Counting the bound states of the well 1/sinh(r)

In the continuum in three dimensions, H = −∇² + V(r) (ħ = 1, mass ½), with V(r) = −30/sinh(r). For E = 0, −7 and −25, limit the number N(ℓ) of levels below E with angular momentum ℓ, and the total Σ(2ℓ + 1)N(ℓ).

Limits and their constants are rounded outwards to the digits shown (lower ones down, upper ones up), before being turned into whole counts. The tables' limits and the percentages come from the printed numbers.

In t = ln r, N(ℓ) counts the levels of −d²/dt² − q below −λ², where λ = ℓ + ½ and q = r²(E − V). At E = 0, q = 30r²/sinh(r), which peaks at r ≈ 1.9. As q ≤ 33.14 ≤ 6.5², only ℓ ≤ 5 can count (Hardy). Each nodal interval needs its own share of ∫q₊^p dt, where q₊ = max(q, 0) (Bargmann for p = 1, otherwise Glaser–Martin–Grosse–Thirring):
∫q₊ dt ≈ 74.022, times 1/2, gives N ≤ 37.02/λ
∫q₊² dt ≈ 1622.8, times 3/16, gives N ≤ 304.3/λ³
∫q₊⁴ dt ≈ 1215300, times 945/8192, gives N ≤ 140200/λ⁷
∫√q₊ dt ≈ 20.310, times 2/π, gives N ≤ 12.93, as V is monotonic (Calogero–Cohn)
Solvable wells in t, with y ∝ r^b, give both limits. Morse's c + A(2y − y²) has ⌈(√A − √(λ² − c))/|b| − ½⌉ levels. Pöschl and Teller's c + Ay/(1 + y)² has ⌈(√(A + b²/4) − 2√(λ² − c))/b − ½⌉ levels. A negative count means none. Interval arithmetic proves:
(a) Aimed at ℓ = 4, y = √(r/1.9) allows q ≥ −57.7 + 90(2y − y²), so N ≥ ⌈18.473 − 2√(λ² + 57.7)⌉.
(b) Aimed at ℓ = 0, y = r/2.1 allows q ≥ −0.01 + 32(2y − y²), so N ≥ ⌈5.156 − √(λ² + 0.01)⌉.
(c) Aimed at ℓ = 4, y = (r/1.8)^(5/2) allows q ≤ 12.58 + 88y/(1 + y)², so N ≤ ⌈3.286 − 4√(λ² − 12.58)/5⌉ for λ² > 12.58.
(d) Aimed at ℓ = 0, y = (r/1.6)^(5/4) allows q ≤ 0.07 + 136y/(1 + y)², so N ≤ ⌈8.843 − 8√(λ² − 0.07)/5⌉.
The table has the three integral limits that depend on λ, which are to be rounded down, and the lettered ones, which are to be rounded up. Then come the range that all the limits prove, Calogero and Cohn's included, and the true N from a validated node count.
ℓ | p=1 | p=2 | p=4 | (a) | (b) | (c) | (d) | proved | N
0 | 74.1 | 2440 | 18000000 | 3.24 | 4.64 | none | 8.17 | 5–9 | 6
1 | 24.7 | 90.2 | 8210 | 2.98 | 3.65 | none | 6.49 | 4–7 | 5
2 | 14.9 | 19.5 | 230 | 2.47 | 2.65 | none | 4.87 | 3–5 | 4
3 | 10.6 | 7.10 | 21.8 | 1.74 | 1.65 | none | 3.26 | 2–4 | 3
4 | 8.23 | 3.34 | 3.76 | 0.81 | 0.65 | 1.08 | 1.66 | 1–2 | 1
5 | 6.74 | 1.83 | 0.93 | −0.29 | −0.35 | −0.07 | 0.06 | 0 | 0
The total, 71, is bracketed by 5 + 12 + 15 + 14 + 9 = 55 and 9 + 21 + 25 + 28 + 18 = 101. For ℓ ≤ 5, Bargmann alone allows 424, and all the integrals 184. Numerically, as λ rises from ½, N drops at λ ≈ 0.903, 1.764, 2.636, 3.518, 4.412 and 5.316. These have Σλ ≈ 18.549 and Σλ³ ≈ 304.19, which are 50% and 99.96% of their Lieb–Thirring limits, 37.02 and 304.3.

At E = −7, q = 30r²/sinh(r) − 7r², which peaks at r ≈ 1.1 and vanishes at 2.16. As q ≤ 18.71 ≤ 4.5², only ℓ ≤ 3 can count. The integrals are about 35.750, 442.45, 105710 and 13.122, so N ≤ 17.88/λ, 82.96/λ³, 12200/λ⁷ and 8.36.
(a) Aimed at ℓ = 2, y = r/1.1 allows q ≥ −1.56 + 20(2y − y²), so N ≥ ⌈3.972 − √(λ² + 1.56)⌉.
(b) Aimed at ℓ = 0, y = r allows q ≥ −0.12 + 16(2y − y²), so N ≥ ⌈3.500 − √(λ² + 0.12)⌉.
(c) Aimed at ℓ = 2, y = (r/0.88)^(5/2) allows q ≤ 4.14 + 72y/(1 + y)², so N ≤ ⌈2.931 − 4√(λ² − 4.14)/5⌉ for λ² > 4.14.
(d) Aimed at ℓ = 0, y = r^(3/4) allows q ≤ 19(2y − y²), so N ≤ ⌈5.312 − 4λ/3⌉.
ℓ | p=1 | p=2 | p=4 | (a) | (b) | (c) | (d) | proved | N
0 | 35.8 | 664 | 1570000 | 2.62 | 2.89 | none | 4.65 | 3–5 | 4
1 | 11.92 | 24.6 | 715 | 2.02 | 1.96 | none | 3.32 | 3–4 | 3
2 | 7.16 | 5.31 | 19.99 | 1.17 | 0.97 | 1.77 | 1.98 | 2 | 2
3 | 5.11 | 1.94 | 1.90 | 0.25 | −0.02 | 0.66 | 0.65 | 1 | 1
The total, 30, is bracketed by 3 + 9 + 10 + 7 = 29 and 5 + 12 + 10 + 7 = 34.

At E = −25, q = 5r²(6/sinh(r) − 5), which peaks at r ≈ 0.52 and vanishes at 1.02. As q ≤ 8.16 ≤ 3.5², only ℓ ≤ 2 can count. The integrals are about 15.9461, 86.330, 3928.2 and 8.8203, so N ≤ 7.974/λ, 16.19/λ³, 453.2/λ⁷ and 5.62.
(a) Aimed at ℓ = 0, y = r/0.48 allows q ≥ −0.06 + 7.5(2y − y²), so N ≥ ⌈2.238 − √(λ² + 0.06)⌉.
(b) Aimed at ℓ = 2, y = r/0.52 allows q ≤ 1.46 + 6.7(2y − y²), so N ≤ ⌈2.089 − √(λ² − 1.46)⌉ for λ² > 1.46.
(c) Aimed at ℓ = 0, y = r/0.61 allows q ≤ 9.2(2y − y²), so N ≤ ⌈2.534 − λ⌉.
ℓ | p=1 | p=2 | p=4 | (a) | (b) | (c) | proved | N
0 | 15.95 | 130 | 58100 | 1.68 | none | 2.04 | 2–3 | 2
1 | 5.32 | 4.80 | 26.6 | 0.71 | 1.21 | 1.04 | 1–2 | 1
2 | 3.19 | 1.04 | 0.75 | −0.28 | −0.09 | 0.04 | 0 | 0
The total, 5, is bracketed by 2 + 3 = 5 and 3 + 6 = 9.